A Delsarte–Yudin test of the axes through an extended cyclic code of length 17 and dimension 7 over GF(3) as a ground state of 1/(r² + 1)² on ℝP³³

N = 2187 undirected axes in ℝ³⁴ act as classical particles. Two at an angle θ have the distance r = sin θ. The energy E sums 1/(r² + 1)² over all 2390391 pairs, and E₀ is its minimum. The candidate is the axes through the sequences of length 16 over GF(3) that obey the linear recurrence with characteristic polynomial z⁷ + z⁶ + z⁵ + 2z⁴ + 2z³ + 2, each followed by its sum, with each symbol replaced by a vertex of an equilateral triangle centred at 0 and the whole vector normalized.

Bounds are rounded outwards (lower ones down, upper ones up). Unlike other decimals, differences from a bound (also as percentages) use its printed value, and shares of the slack are rounded so that they add up.

Words that differ in w places have the inner product 1 − (3/34)w. The code is linear, and listing it gives each word's partners as 16 at w = 6, 160 at w = 8, 320 at w = 9, 816 at w = 11, 360 at w = 12, 480 at w = 14, 32 at w = 15, 2 at w = 17. For axes these inner products are squared.

With t = cos²θ, a pair has f(t) = 1/(2 − t)². The zonal polynomials of ℝP³³ are P₁ = (34t − 1)/33, P₂ = (456t² − 72t + 1)/385, P₃ = (4256t³ − 1520t² + 114t − 1)/2849, … Decimals are calculated from unrounded values, and then rounded.
t | partners n | f | P₁ | P₂ | P₃
1/1156 | 816 | 0.2502164 | −1/34 | 407/167042 | −0.00031678
1/289 | 360 | 83521/332929 | −5/187 | 0.0019645 | −0.00021887
49/1156 | 320 | 0.26094355 | 5/374 | −0.0032016 | 0.00050029
16/289 | 480 | 83521/315844 | 5/187 | −1723/417605 | 0.00048252
25/289 | 160 | 83521/305809 | 1/17 | −0.0047170 | 8.5029×10⁻⁵
121/1156 | 32 | 0.27837544 | 29/374 | −0.0040009 | −0.00029484
64/289 | 16 | 83521/264196 | 37/187 | 0.019268 | −0.0014305
1/4 | 2 | 16/49 | 5/22 | 23/770 | −1/2849
So E/N = ½ Σ n f = 281.61917. The candidate's structure factors S_k = 1 + Σ n P_k are S₁ = 0, S₂ = 0.17575, S₃ = 1.0350, so it's a 1-design. Any configuration's S_k are sums of squares, and for h = Σ c_k P_k,
2E/N = 2187c₀ − h(1) + Σ n (f − h) + Σ_(k≥1) c_k S_k.
A bound needs h ≤ f and c₁, c₂, … ≥ 0.

In an ideal 2-design, the 2186 partners would have Σt = 2153/34, Σt² = 593/136. Radau quadrature puts them at 0 and the root of 8612t − 593, that is at 0, 0.0689, with weights 1266.37, 919.63. Let h touch f nearby. The divided differences of f at 0, 1/15, 1/15 are
order 0: 1/4, 225/841, 225/841
order 1: 885/3364, 6750/24389
order 2: 20025/97556
Newton's products expand as
t = 1/34 + (33/34) P₁
t(t − 1/15) = 1/2040 + (143/1615) P₁ + (385/456) P₂
So h = 0.25783826 + 0.27351735 P₁ + 0.17330633 P₂. The slack f − h = (225/97556)t(t − 1/15)²(236 − 89t)/(2 − t)² is nonnegative on [0, 1). Hence E₀/N ≥ (2187c₀ − h(1))/2 ≈ (2187 × 0.25783826 − 17186/24389)/2, and
281.5938 ≤ E₀/N ≤ 281.6192.

These bounds differ by 0.0254, which is 12% of the 0.220 saved over random positions. Of the slack, 0.8% comes from t = 1/1156, 1.3% from t = 1/289, 2.2% from t = 49/1156, 1.0% from t = 16/289, 1.6% from t = 25/289, 1.4% from t = 121/1156, 26.4% from t = 64/289, 5.3% from t = 1/4 and 60.0% from S₂.

Lower degrees give 281.34 (degree 1, contacts at 0.029).